Frustrating spins 1/2 on a 7-site fragment of the face-centred cubic lattice

All 7 sites have spin s = 1/2. H = Σ J Sᵢ·Sⱼ over 12 bonds:
J = 4 on 1–3, 2–3, 3–5, 4–5, 4–6, 4–7
J = 1 on 2–4, 3–6
J = x on 1–2, 2–6, 3–4, 6–7
As x rises from 0, bound the first point x* at which the ground state's total spin changes.

Bounds are rounded outwards (lower ones down, upper ones up), and the intercepts and slopes of the states' lines are rounded up. Percentages come from the printed bounds.

Write H = A + xB. For x ≤ 0, Lieb–Mattis applies to the sublattices {1,2,5,6,7} and {3,4}, of spins 5×1/2 = 5/2 and 2×1/2 = 1, so S = 3/2. Let E be the lowest energy with S = 3/2, and F that of the other 3 sectors. Certified diagonalization (<0.1 s) gives, at x = 0:
S | multiplets | energy ≥ | slope ⟨B⟩ ≤
1/2 | 14 | −9.003 | 0.417
3/2 | 14 | −10.156 | 0.874
5/2 | 6 | −2.919 | 0.998
7/2 | 1 | 6.499 | 1.001

Split B into solvable pieces, with S(…) summing spins:
  0.5 S₂·S(1,6) ≥ −0.5×(1/2)×(1 + 1) = −0.5; likewise S₆·S(2,7)
  0.5 S₁·S₂ ≥ −0.5×(1/2)×(1/2 + 1) = −0.375; likewise S₆·S₇
  S₃·S₄ ≥ −(1/2)×(1/2 + 1) = −0.75
Pairs in several pieces get their full J: 2×0.5 = 1 on 1–2, 2–6 (and pairs equivalent by symmetry). So B ≥ −2×0.5 − 2×0.375 − 0.75 = −2.5. By Weyl, F ≥ −9.003 − 2.5x while E's state at x = 0 gives E ≤ −10.155 + 0.874x, so x* ≥ 1.152/3.374 ≥ 0.341.

E and F are concave, so they lie above their chords and below their states' lines ⟨A⟩ + x⟨B⟩. The spin holds while one of E's lines is under F's chords, and has changed once one of F's lines is under E's chords. A coarse scan first finds the spin changed at x = 1.5, so start there.
x = 1.5: E ≥ −8.898 with line −10.085 + 0.793x, and F ≥ −8.925 (S = 1/2) with line −8.129 − 0.529x.
  −10.085 + 0.793x minus F's chord is −1.082 at 0 and 0.0295 at 1.5, so x* ≥ 1.5×1.082/1.1115 ≥ 1.460.
  −8.129 − 0.529x minus E's chord is 2.027 at 0 and −0.0245 at 1.5, so x* ≤ 1.5×2.027/2.0515 ≤ 1.483.
x = 1.47: E ≥ −8.9217 with line −10.0897 + 0.7947x, and F ≥ −8.9087 (S = 1/2) with line −8.1543 − 0.5131x.
  [0, 1.47] is safe: at worst, at 1.47, −8.921 < −8.909.
  −10.0897 + 0.7947x minus F's chord is −0.012791 at 1.47 and 0.02735 at 1.5, so x* ≥ 1.47 + 0.03×0.012791/0.040141 ≥ 1.4795.
  −8.1543 − 0.5131x minus E's chord is 0.013143 at 1.47 and −0.02595 at 1.5, so x* ≤ 1.47 + 0.03×0.013143/0.039093 ≤ 1.4801.

So 1.4795 ≤ x* ≤ 1.4801. The width is 0.041% of the lower end, and Weyl's bound reached 23% of that end. To first order in x, S = 1/2 would cross at (−9.003 + 10.156)/(0.874 − 0.417) ≈ 2.52. Classical spins start to cant near 1.36. Further diagonalization finds a ground state with S = 1/2 at x = 1.49, 1.5, 2, 3, 5 and 10.